⁸¹Ga in the f5/2–p3/2–p1/2–g9/2 shell model with a surface delta force, spin 3/2

⁸¹Ga is modelled as three protons outside an inert ⁷⁸Ni core, in the finite basis of the orbits 0f5/2, 1p3/2, 1p1/2 and 0g9/2 at ε = 0, 1.1, 2.5 and 4 MeV. They interact only through the surface delta force −4πA δ(Ω₁₂), with all radial integrals set to 1 and A = 0.3 MeV. Bound E, the lowest of the 20 levels with spin I = 3/2 and either parity.

After allowing for any numerical error, bounds are rounded outwards (lower ones down, upper ones up). Gaps come from the printed numbers, and each set of other percentages is rounded to sum to 100%, counting any unlisted rest.

Some diagonal elements of the interaction V, in MeV:
f5/2–f5/2, J = 0, 2, 4: −0.90, −0.21, −0.09
f5/2–p3/2, J = 1…4: 0, −0.10, 0, −0.34
f5/2–p1/2, J = 2, 3: −0.36, 0
p3/2–p3/2, J = 0, 2: −0.60, −0.12
p3/2–p1/2, J = 1, 2: 0, −0.24
p1/2–p1/2, J = 0: −0.30
Between J = 0 pairs in f5/2, p3/2, p1/2, g9/2, V ≈ [−0.90, −0.73, −0.52, −1.16; −0.73, −0.60, −0.42, −0.95; −0.52, −0.42, −0.30, −0.67; −1.16, −0.95, −0.67, −1.50].

Average over all determinants of (f5/2)³. Pair counts times means of the unrounded V are 3·(−0.180) for f5/2–f5/2. With Σε = 0, this centroid, taken without regard to spin, is −0.54.

H is the sum over 3 pairs of V + (ε₁ + ε₂)/2, whose lowest eigenvalues are at least −1.890 (J = 0⁺), −0.480 (J = 2⁺), −0.178 (J = 4⁺) and 0.277 (J = 4⁺). So E ≥ 3·(−1.890) ≥ −5.67. By Sasaki's bound one pair state holds at most (3 − 1)/2 = one pair, so filling the multiplets gives E ≥ 1·(−1.890) + 2·(−0.480) ≥ −2.85.

Minimizing ⟨H⟩ over two-body density matrices that obey necessary conditions gives a lower bound. Coupled to good angular momentum, the matrix has 65 entries, with ⟨I²⟩ = 15/4 (which fixes the spin only on average). D, Q and G require ⟨O†O⟩ ≥ 0 for O = aa, a†a† and a†a, and T1 and T2 require ⟨O†O + OO†⟩ ≥ 0 for a†a†a† and a†a†a, in blocks labelled by the rank and parity of O. Where a row's optimum clearly violates a block not yet imposed, one is named.
conditions | blocks, largest size | E ≥ | gap | violated eigenvalue | time
D | 13, 6 | −3.49 | 84% | G(1⁺): −0.22 | 20 ms
DQ | 26, 6 | −3.49 | 84% | G(1⁺): −0.22 | 40 ms
DG | 29, 9 | −2.00 | 39% | T2(1/2⁻): −0.023 | 70 ms
DQG | 42, 9 | −2.00 | 39% | T2(1/2⁻): −0.023 | 80 ms
+T1 | 63, 16 | −2.00 | 39% | T2(1/2⁻): −0.019 | 0.2 s
+T2 | 88, 50 | −1.91 | 36% | – | 0.8 s
From above, diagonalization in the better parity sector (79 states, 20 ms) gives −0.71. So −1.91 ≤ E ≤ −0.71 MeV, with the lower bound from the +T2 row, whose own certificate isn't printed. Gaps to that upper bound are shares of 3.30 MeV, the depth of V's lowest eigenvalue.

In the trial state, the DQG certificate's squares make up its gap of 1.29 MeV (G 98%, D 2%). Of its 16 G blocks, these matter most. Listed, from unrounded values, are the lowest eigenvalue at the DQ optimum, the MeV lost if the block is dropped, its squares' value in the trial state, and the main transitions in its leading square.
block | eigenvalue | loss | value | transitions
(1⁺) | −0.22 | 0.30 | 0.20 | 47% g9/2→g9/2, 18% p3/2→f5/2, 18% p1/2→p1/2
(3⁺) | −0.21 | 0.25 | 0.83 | 91% g9/2→g9/2, 8% f5/2→f5/2
(2⁻) | −0.07 | 0.032 | 0.05 | 98% g9/2→f5/2
(2⁺) | −0.16 | 0.011 | 0.08 | 55% p3/2→f5/2, 17% p1/2→p3/2, 14% p1/2→f5/2
(3⁻) | −0.04 | 0.0082 | 0.03 | 47% g9/2→p3/2, 45% g9/2→f5/2, 7% p3/2→g9/2

The orbits' occupations (uncertified), and the number of pairs in the fullest J = 0 state:
optimum | f5/2 | p3/2 | p1/2 | g9/2 | pairs
DQ | 1.85 | 0.53 | 0.13 | 0.49 | 2.39
DQG | 2.56 | 0.29 | 0.04 | 0.11 | 1.24
+T1 | 2.53 | 0.31 | 0.05 | 0.11 | 1.24
+T2 | 2.54 | 0.30 | 0.04 | 0.12 | 1.22
diagonalization | 2.87 | 0.06 | 0.06 | 0.01 | 0.02

The lowest level of each of these spins, with the same H, has these two lower bounds and upper bound:
I | DQG | +T2 | E ≤
1/2 | −2.09 | −2.07 | 0.37
3/2 | −2.00 | −1.91 | −0.71
5/2 | −1.82 | −1.61 | −1.33
7/2 | −1.52 | −1.16 | 0.36
9/2 | −1.06 | −0.55 | −0.44
11/2 | −0.27 | 0.19 | 0.44
13/2 | 0.74 | 1.08 | 3.21
These figures can't order I = 1/2 or 3/2 against I = 5/2. Above the I = 5/2 level, I = 9/2 lies at 0.78 to 1.17, I = 7/2 lies at 0.17 to 1.97 and I = 11/2 lies at 1.52 to 2.05 MeV, and I = 13/2 lies above it too.